Width of the first band of the optical lattice 0.8 cos 2x

An atom on the infinite line has H = −d²/dx² + V with V = 0.8 cos 2x, of period π, in recoil units. Bound the width of band 1, counting the lowest as 1.

Bounds are rounded outwards (lower ones down, upper ones up). Percentages, and bounds on the width for this V, come from the printed numbers.

V is even, so by Floquet theory gap n lies between the levels aₙ and bₙ that grow out of cos nx and sin nx. Band 1 runs from a₀ to min(a₁, b₁), and bounding all three as below shows that these are a₀ and b₁. Adding the amplitudes gives V ≥ v = −0.8.

a₀ is the lowest level among 1, cos 2x, cos 4x, …, where
V × 1 = 0.8 cos 2x
V cos 2x = 0.4 + 0.4 cos 4x
V cos 4x = 0.4 cos 2x + 0.4 cos 6x
Twice the mean of f(H − E)g, for f and g up to cos 4x, is the matrix

  [−2E, 0.8, 0]
  [0.8, 4 − E, 0.4]
  [0, 0.4, 16 − E]

At E = −0.0786 its pivots in Gaussian elimination (exact in sign) are 0.157, 0.00735 and −5.68. As one is negative, min–max gives a₀ < −0.0786. On the omitted waves H − E ≥ q² + v − E, where q ≥ 6 is the wave number. So the Schur complement is at least the matrix minus Σ uuᵀ/(q² + v − E), with u each wave's column of couplings. For the lower bound take E = −0.0787:

omitted | u | denominator
cos 6x | (0, 0, 0.4) | 36 − 0.8 + 0.0787 = 35.2787

The entries that change are
(3, 3): 16.0787 − 0.16/35.2787 ≈ 16.07416

The pivots become 0.157, 0.0126 and 3.40. As none is negative, a₀ ≥ −0.0787.

b₁ is the lowest level among sin x, sin 3x, sin 5x, …, where
V sin x = −0.4 sin x + 0.4 sin 3x
V sin 3x = 0.4 sin x + 0.4 sin 5x
V sin 5x = 0.4 sin 3x + 0.4 sin 7x
Up to sin 5x the matrix is

  [0.6 − E, 0.4, 0]
  [0.4, 9 − E, 0.4]
  [0, 0.4, 25 − E]

At E = 0.581 its pivots are 0.0190, −0.00205 and 102. As one is negative, b₁ < 0.581. For the lower bound take E = 0.5809:

omitted | u | denominator
sin 7x | (0, 0, 0.4) | 49 − 0.8 − 0.5809 = 47.6191

The entries that change are
(3, 3): 24.4191 − 0.16/47.6191 ≈ 24.41574

The pivots become 0.0191, 0.0421 and 20.6. As none is negative, b₁ ≥ 0.5809.

So 0.6595 ≤ b₁ − a₀ ≤ 0.6597. With other numbers of waves in each sector:

waves | a₀ | b₁ | uncertainty/width | time
1 | [−0.098, 0.001] | [0.579, 0.601] | 18% | 3 ms
2 | [−0.07866, −0.07846] | [0.580980, 0.580996] | 0.033% | 3 ms
3 | [−0.07864929, −0.07864923] | [0.58098060, 0.58098061] | 1.1×10⁻⁵% | 2 ms

The width therefore lies in [0.65962983, 0.65962990], about 66% of the free value 1 − 0.

A band's Wannier function is centred on x = 0 if its two edges have the same parity, and on π/2 otherwise (Kohn, Zak). Certified with up to 24 waves, and rounded outwards:

band | bottom | top | centre
1 | a₀ ≥ −0.0787 | b₁ ≤ 0.5810 | π/2
2 | a₁ ≥ 1.3789 | b₂ ≤ 3.9867 | π/2
3 | a₂ ≥ 4.0653 | b₃ ≤ 9.0091 | π/2

Changing one amplitude:

amplitude of cos 2x | width of band 1
0.2 | [0.903, 0.904]
0.4 | [0.815, 0.816]
0.8 | [0.659, 0.660]
1.6 | [0.428, 0.429]